Proving the ground-state spin of a dimer of e_g ions with two electrons as the crystal field varies

The cluster has four orbitals and two electrons, with model parameters in eV:
- ions A and B: orbitals z² and x²−y² at ε = 0, with z² raised by 1; U = 2, J = 0.3
Each atom has Σ εᵢnᵢ + U Σ nᵢ↑nᵢ↓, plus Kanamori's (U − 5J/2)nᵢnⱼ − 2J Sᵢ·Sⱼ + J(c†ᵢ↑c†ᵢ↓cⱼ↓cⱼ↑ + h.c.) for each pair of its orbitals. The hopping −t Σσ (c†ᵢσ cⱼσ + h.c.) has t = 1 for A(z²)–B(z²); t = 0.25 for A(x²−y²)–B(x²−y²).

Let H(λ) be this Hamiltonian with λ eV added to the levels of A(x²−y²) and B(x²−y²). E(S) is the finite model's lowest energy with two electrons and total spin S. Which spin is lowest at each point of 0 ≤ λ ≤ 1.5?

Lower bounds are rounded down (after a tiny safety margin that can shift even round values), intervals where the spin is proved are rounded inwards, and those that contain a crossing outwards. Percentages come from the printed intervals.

Values on a grid prove nothing in between, but each E is a minimum of functions linear in λ, and so is concave. It therefore lies above the chord through any two lower bounds, between their points, and below the straight line ⟨H(λ)⟩ of any one trial state, whose slope is that state's occupation of the raised orbitals. The lower bounds below come from verified Cholesky factorizations (the numbers of multiplets are 10 for S = 0 and six for S = 1; 0.09 s in all), and the lines from the lowest state at each point, rounded upwards.

λ | E(0) ≥ | line above E(0) | E(1) ≥ | line above E(1)
0 | −0.1202 | −0.1201 + 1.9963λ | −0.0001 | 0.0001 + 2.0001λ
0.3 | 0.4764 | −0.1132 + 1.9657λ | 0.4843 | 0.1844 + 1.0001λ
0.315 | 0.5058 | −0.1106 + 1.9573λ | 0.4993 | 0.1844 + 1.0001λ
0.5 | 0.7442 | 0.6744 + 0.1398λ | 0.6843 | 0.1844 + 1.0001λ
0.565 | 0.7493 | 0.7238 + 0.0454λ | 0.7493 | 0.1844 + 1.0001λ
1.5 | 0.7578 | 0.7533 + 0.0031λ | 1.6843 | 0.1844 + 1.0001λ

The lines above E(0) from λ = 0 and 0.3 meet at λ ≈ 0.22549, at a height of 0.3300. The rival chord, under E(1), is at 0.3640 there and clears both ends too, so S = 0 on that whole interval. Between λ = 0.3 and 0.315, the chord under E(1) minus the line −0.1132 + 1.9657λ above E(0) goes from 0.00779 to −0.0066955, which gives S = 0 from 0.3 up to 0.30806. Between λ = 0.315 and 0.3, the chord under E(0) minus the line 0.1844 + 1.0001λ above E(1) goes from 0.0063685 to −0.00803, which gives S = 1 from 0.315 down to 0.30837. The points were chosen one at a time, each near the middle of a long stretch that was still open. Using every interval's chords and the lines from its two ends, they decide this much:

point added | proved | share of the range left open
0 and 1.5 | S = 0 on (0, 0.13) and (0.68, 1.5) | 37%
0.5 | S = 0 on (0, 0.19) and (0.57, 1.5); S = 1 on (0.42, 0.56) | 16%
0.3 | S = 0 on (0, 0.308) and (0.57, 1.5); S = 1 on (0.324, 0.56) | 1.7%
0.315 | S = 0 on (0, 0.308) and (0.57, 1.5); S = 1 on (0.309, 0.56) | 0.73%
0.565 | S = 0 on (0, 0.30806) and (0.56516, 1.5); S = 1 on (0.30837, 0.56483) | 0.043%

The singlet and the triplet cross somewhere in 0.30806 ≤ λ ≤ 0.30837. At λ = 0.315 their lines' slopes are 1.9573 and 1.0001, so raising λ favours the triplet. The triplet and the singlet cross somewhere in 0.56483 ≤ λ ≤ 0.56516. At λ = 0.565 their lines' slopes are 1.0001 and 0.0454, so raising λ favours the singlet.